Moment hierarchy for a compass–Γ-type model on the pyrochlore lattice, K = −1, Γ = −0.3

Spins 1/2 with Pauli matrices σ = (X, Y, Z) sit on the infinite pyrochlore lattice (corner-sharing tetrahedra). Its 3D cell has four sites (A1 to A4), and A2(0,0,−1) is A2 shifted by (0,0,−1) cells. Each cell's twelve bonds are equivalent, with K = −1: x-bonds A1–A2, A1–A3, A1–A4, A2–A3, A2–A4, A3–A4; y-bonds A1–A2(0,0,−1), A1–A3(1,0,0), A1–A4(0,1,0), A2–A3(1,0,1), A2–A4(0,1,1), A3–A4(−1,1,0).
H = Σ K σᵞᵢσᵞⱼ + Γ Σ (σᵅᵢσᵝⱼ + σᵝᵢσᵅⱼ) counts each bond once, with Γ = −0.3. Here γ is the bond's own axis, and α and β are the other two. Bound the ground-state energy per site, e.

Bounds and proved ranges are rounded outwards (lower ends down, upper ends up). Gaps and percentages come from the printed numbers.

Let k be the mean of ⟨σᵞσᵞ⟩ over the bonds and g that of ⟨σᵅσᵝ + σᵝσᵅ⟩ over the bonds. Then e = −3k − 0.9 g. A symmetry that permutes the bonds' axes permutes X, Y and Z with them, by a rotation that includes time reversal if the permutation is odd. Squares give a first bound. Products are symmetrized, so that anticommuting strings cancel, and a string outside H is bounded by ±1.
Call A1 site 0 and A2, A3, A4, A2(0,0,−1), A3(1,0,0), A4(0,1,0) sites 1 to 6, with T₁ = X₀X₁+X₀X₂+X₀X₃+Y₀Y₄+Y₀Y₅+Y₀Y₆ and T₂ = X₀Z₄+X₀Z₅+X₀Z₆+Y₀Z₁+Y₀Z₂+Y₀Z₃+Z₀Y₁+Z₀Y₂+Z₀Y₃+Z₀X₄+Z₀X₅+Z₀X₆. For V = −5.8 + T₁ + 0.3 T₂,
  0 ≤ V² = 33.64 − 11.6 T₁ − 3.48 T₂ + T₁² + 0.6 T₁T₂ + 0.09 T₂².
On average T₁ = 6k, T₂ = 6g, T₁² = 6 + 12k, T₁T₂ ≤ 18 + 6g and T₂² ≤ 54 + 12k, so −56.52 k − 17.28 g ≥ −55.3.
Multiplying by 5/96 gives e ≥ −2.88021 + R, with the remainder R = −0.05625 k. Since k ≤ 1, R ≥ −0.05625. So e ≥ −2.9365.

Any state bounds e from above. These repeat a unit along the given cell vectors, perhaps with commuting or disjoint gates on top, so that interval arithmetic can evaluate them on the infinite lattice.
optimized unit | repeated by | e ≤
four unentangled spins | (1,0,0) (0,1,0) (0,0,1) | −1.7336
four spins with 12 commuting gates exp(−iθSᶻSᶻ), one a bond, in local axes | (1,0,0) (0,1,0) (0,0,1) | −1.9476
one 16-site cluster | (1,1,1) (1,−1,1) (1,−1,−1) | −1.9499
one 16-site cluster joined by three 4-site gates | (1,1,1) (1,−1,1) (1,−1,−1) | −2.0501

The matrix ⟨P†Q⟩ over any list of operators is positive semidefinite in every state. A ground state averaged over symmetries keeps its energy, so entries can be equated under translations and 48 point operations, and many vanish or coincide by spin symmetries and time reversal. Optimizing over the remaining entries, or moments, is a semidefinite program, whose dual certificate is verified in interval arithmetic. The list is centred on A1, with 1 included, and reach is the sum of an operator's sites' distances from the centre, in bonds. For example, with A1, A2, A2(0,0,−1), A3 as sites 0 to 3, the matrix's real part includes
P \ Q | X₀ | X₁ | X₃ | iZ₀Z₁ | iZ₀Z₃
X₀ | 1 | k | k | (1/2)g | (1/2)g
X₁ | k | 1 | k | (1/2)g | 0
X₃ | k | k | 1 | 0 | (1/2)g
iZ₀Z₁ | (1/2)g | (1/2)g | 0 | 1 | ⟨Z₁Z₃⟩
iZ₀Z₃ | (1/2)g | 0 | (1/2)g | ⟨Z₁Z₃⟩ | 1

rung | operators added (how many) | moments | e ≥ | relative gap to −2.0501 | uncertified k, g | seconds
1 | X, Y, Z to reach 1 (21); H's own bond strings to reach 1 (18) | 18 | −2.2252 | 8.5% | 0.52, 0.75 | <0.1
2 | X, Y, Z to reach 2 (75); H's own bond strings to reach 3 (90) | 258 | −2.2175 | 8.2% | 0.52, 0.75 | 0.2
3 | other Pauli strings on bonds to reach 2 (72) | 626 | −2.1406 | 4.4% | 0.53, 0.63 | 0.6
4 | X, Y, Z to reach 3 (219); other Pauli strings on bonds to reach 3 (180) | 1640 | −2.1076 | 2.8% | 0.52, 0.61 | 8

Starting from rung 3's −2.1406, each group of operators is either dropped or extended by one shell, and the extensions' gains were used to choose rung 4:
operators | e ≥ if dropped | next reach (how many) | moments | e ≥ if extended
X, Y, Z | −2.1836 | 3 (219) | 783 | −2.1139
H's own bond strings | −2.1443 | 4 (144) | 935 | −2.1406
other Pauli strings on bonds | −2.2175 | 3 (180) | 1483 | −2.1149
Dropping other Pauli strings on bonds costs most, 0.0769 or 85% of that rung's gap. Of the extensions that were run, that of X, Y, Z gains most, 0.0267 or 30% of that rung's gap.

Rung 4 raises the −2.9365 worked out above to −2.1076, with a separate certificate that isn't printed. So −2.1076 ≤ e ≤ −2.0501, which is 0.3165 to 0.3740 below the unentangled state's −1.7336. Diagonalizing 16 sites with periods (1,1,1) (1,−1,1) (1,−1,−1) gives an uncertified −2.0503. Minimizing and maximizing a mean under rung 3 and e ≤ −2.0501 bounds it too.
symmetry-averaged mean | rung 4, uncertified | best trial state | proved range
k | 0.520 | 0.493 | 0.445 to 0.587
g | 0.608 | 0.634 | 0.324 to 0.795

At other values of Γ, rung 3 and a state with commuting gates, its repeating unit and angles chosen afresh for each row, give these bounds, beside the rung's uncertified means:
Γ | e ≥ | e ≤ | relative gap | k | g
−0.9 | −3.4797 | −3.2676 | 6.5% | 0.45 | 0.79
−0.7 | −3.0095 | −2.8178 | 6.8% | 0.46 | 0.77
−0.5 | −2.5557 | −2.3751 | 7.6% | 0.48 | 0.73
−0.1 | −1.8589 | −1.7075 | 8.9% | 0.59 | 0.25
0.1 | −1.8589 | −1.7081 | 8.8% | 0.59 | −0.25
0.5 | −2.5557 | −2.3751 | 7.6% | 0.48 | −0.73